BH⁵⁺ at a bond length of 0.8: finding a lower bound with a short, complete proof

An electron moves around two fixed nuclei on the z axis: A, of charge 5, at z = −0.4, and B, of charge 1, at z = 0.4. The boron nucleus is A, not B. The electron's distances are a from A and b from B. E is the ground-state energy. In atomic units, without the constant Coulomb energy between A and B,
  H = −∇²/2 + V, with V = −5/a − 1/b.
A large variational calculation gives E ≈ −13.7586 (computed), and the continuum starts at 0. The task is to prove a lower bound without a basis set, and to find an upper bound.

Use the prolate spheroidal coordinates λ = 5(a + b)/4 and μ = 5(a − b)/4, and let p = λ² − μ², so that λ ≥ 1, −1 ≤ μ ≤ 1 and V = 10μ/p − 15λ/p. The lowest state is unique and has no nodes, so it is a function of λ and μ. With Δ = ∇²,
  |∇λ|² = 25(λ² − 1)/(4p), |∇μ|² = 25(1 − μ²)/(4p), ∇λ·∇μ = 0, Δλ = 25λ/(2p), Δμ = −25μ/(2p).

The local energy of φ = exp(−S) is
  W = Hφ/φ = V + ΔS/2 − |∇S|²/2.
For any state ψ of this form, integration by parts gives ⟨ψ|H − W|ψ⟩ = ∫|∇ψ − ψ∇φ/φ|²/2 ≥ 0, so E ≥ inf W (Barta's inequality). Here S must be finite inside the region. It may have cusps, but no kink across a surface, which would add a delta function to W. To be checked by hand, the proof must be short, so allow at most 15 terms in the numerator of W minus a constant, as one fraction in λ and μ. Limits are for ε → 0⁺. Proved bounds are rounded outwards, the window comes from the printed bounds, and its percentage is rounded up.

A beam search adds simple terms to S one at a time, within that limit, with constants sized from the variational calculation. At each step it keeps up to three forms of S, judged by their gap to the computed E and the length of the numerator, and in all it tries about 60. The steps below retrace the winning form, and show in hindsight that all but the last fall short of the final bound. Each new term is compared with others that are picked afterwards, from those that do clearly worse, or from the best few of those that are too long for the search.

Start with S = αλ + βμ, for which
  W = −25α²(λ² − 1)/(8p) − 25β²(1 − μ²)/(8p) + 5(5α − 12)λ/(4p) + 5(8 − 5β)μ/(4p).
A search over simple configurations finds a few that bound inf W from above.
  At λ = 1 + ε, μ = 1 (at B), εW tends to C₁ = 25α/8 − 25β/8 − 5/2, which must not be negative.
  At λ = 1.5, μ = −1 (on the axis, 0.20 from A), W is W₁ = −25α²/8 + 15α/2 + 5β − 26.
So inf W ≤ W₁ + 8C₁/5 = −25α²/8 + 25α/2 − 30 = −35/2 − 25(α − 2)²/8. Whatever the coefficients, that is at most −17.5.

Some candidates for a term γf, with all the coefficients optimized (computed):
  f | terms in the numerator | best γ | inf W
  μ² | 7 | −0.19 | −14.2
  μ⁴/λ² | 15 | −0.16 | −15.4
  λ/(3 + λ) | 17 | no gain (meaning under about 1% of what is left to gain)
  ln(2 − μ²) | 13 | 0.21 | −14.4
  λ² | 7 | no gain
Another candidate within the limit, ln(2 − μ), does better at this step. But the winning form has f = μ², for which Δf = 25(1 − 3μ²)/(2p), so that S = αλ + βμ + γμ² and
  W = 25γ(1 − μ²)/(4p) − 25α²(λ² − 1)/(8p) + 5(5α − 12)λ/(4p) + 5(8 − 5β)μ/(4p) − 25γμ²/(2p) − 25(1 − μ²)(β + 2γμ)²/(8p).
A search over simple configurations finds a few that bound inf W from above.
  At λ = 1.25, μ = −0.75 (0.20 from A), W is W₁ = −225α²/128 − 175β²/128 + 525βγ/128 − 1575γ²/512 + 125α/16 + 75β/16 − 275γ/64 − 105/4.
  At λ = 1.5, μ = −1 (on the axis, 0.20 from A), W is W₂ = −25α²/8 + 15α/2 + 5β − 10γ − 26.
  At λ = 1.25, μ = 1 (on the axis, 0.10 from B), W is W₃ = −25α²/8 + 125α/9 − 100β/9 − 200γ/9 − 140/9.
So inf W ≤ 2488W₁/3015 + 301W₂/2412 + W₃/20 = −19265α²/9648 − 10885β²/9648 + 10885βγ/3216 − 10885γ²/4288 + 38965α/4824 + 1055β/268 − 3165γ/536 − 10325/402, which is concave. Whatever the coefficients, that is at most −14.08.

Some candidates for a term δf, with all the coefficients optimized (computed):
  f | terms in the numerator | best δ | inf W
  ln(λ² + μ²) | 25 | −0.053 | −14.12
  1/λ | 10 | 0.022 | −14.13
  μ³ | 9 | −0.055 | −13.87
  ln(1 + λ) | 12 | −0.13 | −14.12
  λμ | 11 | no gain
  ln(λ) | 9 | −0.037 | −14.13
  ln(0.3 + λ + μ) | 21 | −0.013 | −14.12
Another candidate within the limit, ln(2 − μ), does better at this step. But the winning form has f = μ³, for which Δf = 75(μ − 2μ³)/(2p), so that S = αλ + βμ + γμ² + δμ³ and
  W = 25γ(1 − μ²)/(4p) − 25α²(λ² − 1)/(8p) + 5(5α − 12)λ/(4p) + 5(8 − 5β)μ/(4p) + 75δμ(1 − μ²)/(4p) − 25γμ²/(2p) − 75δμ³/(4p) − 25(1 − μ²)(β + 2γμ + 3δμ²)²/(8p).

Some candidates for a term ηf, with all the coefficients optimized (computed):
  f | terms in the numerator | best η | inf W
  ln(λ) | 11 | −0.042 | −13.827
  μ⁶ | 14 | −0.0057 | −13.839
  1/λ² | 14 | 0.0088 | −13.840
  λ/(2 + λ) | 37 | −0.24 | −13.821
  λ² | 11 | no gain
  μ⁴ | 11 | −0.020 | −13.824
  ln(1 + λ) | 16 | −0.14 | −13.821
Another candidate within the limit, ln(2 − μ), does better at this step. But the winning form has f = μ⁴, for which Δf = 25(3μ² − 5μ⁴)/p, so that S = αλ + βμ + γμ² + δμ³ + ημ⁴.
The optimum has α ≈ 2.03, β ≈ 1.83, γ ≈ −0.149, δ ≈ −0.0763 and η ≈ −0.0202. To leave room to round the coefficients, aim for E ≥ −13.83. No short proof of that is found, so settle for E ≥ −13.84. The best bound proved along the way is E ≥ −13.83, with S = 254λ/125 + 457μ/250 − 3μ²/20 − 19μ³/250 − μ⁴/50, but its proof is not short enough to check by hand.

Round the coefficients to fractions one at a time, optimizing the rest again. Repeat with larger denominators, and keep the shortest proof found. With S = 2.03λ + 1.825μ − 0.15μ² − 0.075μ³ − 0.02μ⁴,
  p(V + 13.84) = 346λ²/25 − 15λ + 10μ − 346μ²/25
  pΔS/2 = 203λ/16 − 15/16 − 205μ/16 + 33μ²/16 + 45μ³/16 + 5μ⁴/4
  p|∇S|²/2 = 41209(λ² − 1)/3200 + 25(1 − μ²)(73/40 − 3μ/10 − 9μ²/40 − 2μ³/25)²/8
The variables separate, as p(W + 13.84) = F + G with
  F = 41209/3200 − 37λ/16 + 3079λ²/3200
  G = −15/16 − 45μ/16 − 4711μ²/400 + 45μ³/16 + 5μ⁴/4 − 25(1 − μ²)(73/40 − 3μ/10 − 9μ²/40 − 2μ³/25)²/8
Numerically, F is lowest near λ = 1.20, at 11.4884, and G near μ = −0.85, at −11.4846. As p > 0, it is enough to prove F ≥ 11.486 and G ≥ −11.486.
Clearing the denominators of F,
  N = 16000(F − 11.486) = 22269 − 37000λ + 15395λ²
Put λ = 1 + w, with w ≥ 0. Then
  N = 664 − 6210w + 15395w²
Rounding each coefficient down gives N ≥ 2Q, where
  Q = 332 − 3105w + 7650w²
    Its terms come closest to cancelling near w = 0.21, so try simple squares, including some that are small there, and choose among them by linear programming:
    = 260(1 − 5w)² + 70(1 − 4w)² + 2 + 55w + 30w²
Clearing the denominators of G,
  M = 64000(11.486 + G) = 8979 + 39000μ + 58615μ² − 7600μ³ − 85975μ⁴ − 38600μ⁵ + 18445μ⁶ + 7200μ⁷ + 1280μ⁸
Put μ = 2v − 1, with 0 ≤ v ≤ 1. Then
  M = 1344 − 41280v + 451520v² − 1906240v³ + 3540800v⁴ − 2232000v⁵ + 248640v⁶ − 389120v⁷ + 327680v⁸
    = 32(1 − v)(6 − 89v + 204v²)² + 190(1 − 15v + 36v²)²(1 − v)² + 8v²(1 − v)³(497 + 7809v⁴) + 12960v²(1 − v)⁶ + 4v³(1 − v²)²(250 + 31809v + 15618v²) + 2 + 128v + 580v² + 470v⁴ + 96v⁵ + 68v⁸
In the final forms, every term is a product of squares and of factors that are nonnegative in the allowed ranges, so W ≥ −13.84 everywhere, and E ≥ −13.84.

For an upper bound, try ψ = P exp(−S), with S = αλ and P a polynomial. With the parameters optimized (computed), a constant polynomial gives −8.8397. Add up to three more terms, one at a time, for as long as each closes at least 5% of the gap to the computed E and leaves the working short.
For the first of them, 10 candidates are tried. The best, and a few of those that do clearly worse, would give:
  μ²: −9.1162
  λ: −8.8411
  μ: −11.9343
  λ²: −8.8410
  λ³: −8.8408
Keep μ.
The other nine are tried for the next term, and are listed in the same way:
  λμ: −11.9343
  λ: −11.9343
  μ³: −12.0093
  μ⁴: −13.1781
  μ²: −13.4114
Keep μ².
The other eight are tried for the next term, and are listed in the same way:
  λ²: −13.4115
  μ⁴: −13.4240
  μ³: −13.7236
  λμ²: −13.4114
Keep μ³.

Take S = 35λ/17 and P = 8 − 15μ + 20μ² − 12μ³. By the variational principle E ≤ ⟨WP² + |∇P|²/2⟩/⟨P²⟩, where ⟨X⟩ is the mean of X with weight exp(−2S). Here
  W = V + ΔS/2 − |∇S|²/2 = 5(6125 − 986λ + 4624μ − 6125λ²)/(2312p)
  P² = 64 − 240μ + 545μ² − 792μ³ + 760μ⁴ − 480μ⁵ + 144μ⁶
  |∇P|²/2 = 25(225 − 1200μ + 2455μ² − 1680μ³ − 1384μ⁴ + 2880μ⁵ − 1296μ⁶)/(8p)
The volume element is proportional to λ² − μ², with μ from −1 to 1 and λ from 1 to ∞. Every integrand is then a polynomial times exp(−kλ), and the integrals Aₙ of λⁿ exp(−kλ) obey Aₙ = A₀ + nAₙ₋₁/k.
With the exact means, ⟨P²⟩ ≈ 327.32381 and ⟨WP² + |∇P|²/2⟩ ≈ −4491.4388, which proves E ≤ −13.7216.

Together, −13.84 ≤ E ≤ −13.7216, a window of 0.1184. The continuum starts at 0, so the state is bound, and the window is at most 0.87% of its binding energy.